Forces and potentials from energy bounds for ¹A₁′, ³E₁′ and ¹E₁′ in H₅³⁺ (regular pentagon, R = 1.25 bohr)

Two electrons move in the continuum around fixed nuclei: H(1), H(2), H(3), H(4) and H(5) go round a regular pentagon of side R, where R = 1.25. In atomic units Ĥ = h₁ + h₂ + 1/r₁₂, with h = −∇²/2 − 1/r_H(1) − 1/r_H(2) − 1/r_H(3) − 1/r_H(4) − 1/r_H(5). Energies omit the nuclear repulsion, 5·1/1.25 + 5·1/2.023 ≈ 6.472. The point group is D5h, with H(1) at (1.06, 0, 0) and the others placed by symmetry. In each of the sectors ¹A₁′ (totally symmetric), ³E₁′ (transforming like x) and ¹E₁′, the levels are E₀ ≤ E₁ ≤ …, with each multiplet counted once. What does an enclosure of E₀ prove about the exact state?

Bounds are rounded outwards (lower ones and ρ down, upper ones up), and the factor 2λ + 2c − s is rounded up. Relative widths come from the printed numbers.

Certified lower bounds on the levels of h include −3.471 (1a₁′), −2.546 (1e₁′), −1.544 (2a₁′), −1.171 (2e₁′) and −0.759 (3e₁′). Their sums bound the levels of Ĥ, as the repulsion is positive. Bazley's projection, 1/r₁₂ ≥ (Q r₁₂ Q)⁻¹ with Q spanned by the pairs of 39 orbitals, restores part of it:

sector | some low configurations without repulsion | Bazley's E₀ ≥ | Bazley's E₁ ≥
¹A₁′ | (1a₁′)² −6.942, (1e₁′)² −5.092, 1a₁′ 2a₁′ −5.015 | −6.197 | −4.550
³E₁′ | 1a₁′ 1e₁′ −6.017, 1a₁′ 2e₁′ −4.642, 1a₁′ 3e₁′ −4.230 | −5.489 | −4.307
¹E₁′ | 1a₁′ 1e₁′ −6.017, 1a₁′ 2e₁′ −4.642, 1a₁′ 3e₁′ −4.230 | −5.246 | −4.287

A normalized ψ of K correlated Gaussians has λ = ⟨Ĥ⟩ and r = (Ĥ − λ)ψ. Even with half its kinetic energy, h is certified to stay above −4.2. So with T the electrons' kinetic energy and any s > 0, Ĥ + c ≥ (T + s)/2 for c = 8.4 + s/2. Given ρ ≤ E₁ and μ ≥ ⟨r|(Ĥ + c)⁻¹|r⟩, the weighted Temple inequality bounds λ − E₀ by ε = μ(ρ + c)/(ρ − λ). Where Bazley's bound on E₀ is closer, ε is the distance to that. The part χ of ψ orthogonal to the exact state lies above ρ and has ⟨χ|Ĥ − E₀|χ⟩ ≤ ε, so ‖χ‖² ≤ b = ε/(ρ − λ) and ⟨χ|T|χ⟩ ≤ τ = 2ε + (2λ + 2c − s)b. By hydrogen's inequality ⟨χ|1/r|χ⟩ ≤ ‖χ‖‖∇χ‖, its 1/r₁₂ is at most √(bτ), and its Σ1/r over both electrons twice that. For an operator A ≥ 0, √⟨A⟩ obeys the triangle inequality, so the exact mean lies between the two values (√⟨ψ|A|ψ⟩ ± √⟨χ|A|χ⟩)², once the larger is divided by 1 − b. Each step is rounded outwards, with μ covering the rounding of λ, and each ± has one more unit in its last digit for the rounding of the root before it. Each Σ1/r is averaged over equivalent centres.

¹A₁′ has ρ = −4.55, s = 2 and c = 9.4. Some smaller bases give:

K | λ | μ | ε | b | τ | √(T in ψ) ± √τ | exact T
16 | −6.17076 | 0.000709 | 0.00213 | 0.00132 | 0.0102 | 1.334 ± 0.102 | [1.51, 2.07]
32 | −6.170998 | 7.94×10⁻⁵ | 0.000238 | 0.000147 | 0.00114 | 1.3342 ± 0.0339 | [1.69, 1.88]
64 | −6.1710246 | 6.93×10⁻⁶ | 0.0000208 | 1.29×10⁻⁵ | 9.92×10⁻⁵ | 1.33420 ± 0.00997 | [1.753, 1.807]

At K = 128 (70 s), λ = −6.17102686 and μ = 7.91×10⁻⁷. Rounding up, ε = 0.00000237, b = 0.00000237/1.62102686 = 1.47×10⁻⁶, τ = 2·0.00000237 + 4.46·1.47×10⁻⁶ = 1.13×10⁻⁵ and √(bτ) = 4.08×10⁻⁶.

A | mean in ψ | its root ± √(bound in χ) | exact mean | relative width
T | 1.780085 | 1.33420 ± 0.00338 | [1.771, 1.790] | 1.1%
1/r₁₂ | 0.703878 | 0.83897 ± 0.00203 | [0.7004, 0.7073] | 0.98%
Σ1/r_H(1) | 1.730998 | 1.31567 ± 0.00287 | [1.723, 1.739] | 0.92%

³E₁′ has ρ = −4.307, s = 2 and c = 9.4. Some smaller bases give:

K | λ | μ | ε | b | τ | √(T in ψ) ± √τ | exact T
16 | −5.48145 | 0.00180 | 0.00755 | 0.00643 | 0.0527 | 1.521 ± 0.231 | [1.6, 3.1]
32 | −5.482102 | 0.000231 | 0.001002 | 0.000853 | 0.00699 | 1.5216 ± 0.0838 | [2.06, 2.58]
64 | −5.482183 | 2.60×10⁻⁵ | 0.000113 | 9.62×10⁻⁵ | 0.000788 | 1.5216 ± 0.0282 | [2.23, 2.41]

At K = 128 (63 s), λ = −5.4821918 and μ = 3.50×10⁻⁶. Rounding up, ε = 0.0000152, b = 0.0000152/1.1751918 = 1.30×10⁻⁵, τ = 2·0.0000152 + 5.84·1.30×10⁻⁵ = 0.000107 and √(bτ) = 3.73×10⁻⁵.

A | mean in ψ | its root ± √(bound in χ) | exact mean | relative width
T | 2.31528 | 1.5216 ± 0.0105 | [2.283, 2.348] | 2.8%
1/r₁₂ | 0.515770 | 0.71817 ± 0.00612 | [0.507, 0.525] | 3.5%
Σ1/r_H(1) | 1.662649 | 1.28944 ± 0.00865 | [1.640, 1.686] | 2.8%

¹E₁′ has ρ = −4.287, s = 2 and c = 9.4. Some smaller bases give:

K | λ | μ | ε | b | τ | √(T in ψ) ± √τ | exact T
16 | −5.2093 | 0.00285 | 0.0158 | 0.0172 | 0.142 | 1.467 ± 0.378 | [1.1, 3.5]
32 | −5.21035 | 0.000519 | 0.00288 | 0.00312 | 0.0257 | 1.468 ± 0.162 | [1.70, 2.67]
64 | −5.210539 | 5.93×10⁻⁵ | 0.000329 | 0.000357 | 0.00294 | 1.4678 ± 0.0544 | [1.99, 2.32]

At K = 128 (79 s), λ = −5.2105588 and μ = 7.94×10⁻⁶. Rounding up, ε = 0.0000440, b = 0.0000440/0.9235588 = 4.77×10⁻⁵, τ = 2·0.0000440 + 6.38·4.77×10⁻⁵ = 0.000393 and √(bτ) = 0.000137.

A | mean in ψ | its root ± √(bound in χ) | exact mean | relative width
T | 2.15438 | 1.4678 ± 0.0200 | [2.09, 2.22] | 6.0%
1/r₁₂ | 0.72212 | 0.8498 ± 0.0119 | [0.702, 0.743] | 5.7%
Σ1/r_H(1) | 1.61741 | 1.2718 ± 0.0167 | [1.575, 1.661] | 5.3%

The total energy E is E₀ ∈ [λ − ε, λ] plus the centres' own [6.4721, 6.4722]. The virial theorem gives the force on a uniform stretch, −R dE/dR = E + ⟨T⟩:

state | E | E + ⟨T⟩ | dE/dR | the frame tends to
¹A₁′ | [0.3010, 0.3012] | [2.0720, 2.0912] | [−1.673, −1.657] | expand
³E₁′ | [0.9898, 0.9901] | [3.2728, 3.3381] | [−2.671, −2.618] | expand
¹E₁′ | [1.2614, 1.2617] | [3.3514, 3.4817] | [−2.79, −2.68] | expand

The exact means are ordered (with overlapping ones in braces) as follows.
T: ¹A₁′ < ¹E₁′ < ³E₁′
1/r₁₂: ³E₁′ < {¹A₁′, ¹E₁′}
Σ1/r_H(1): {¹E₁′, ³E₁′} < ¹A₁′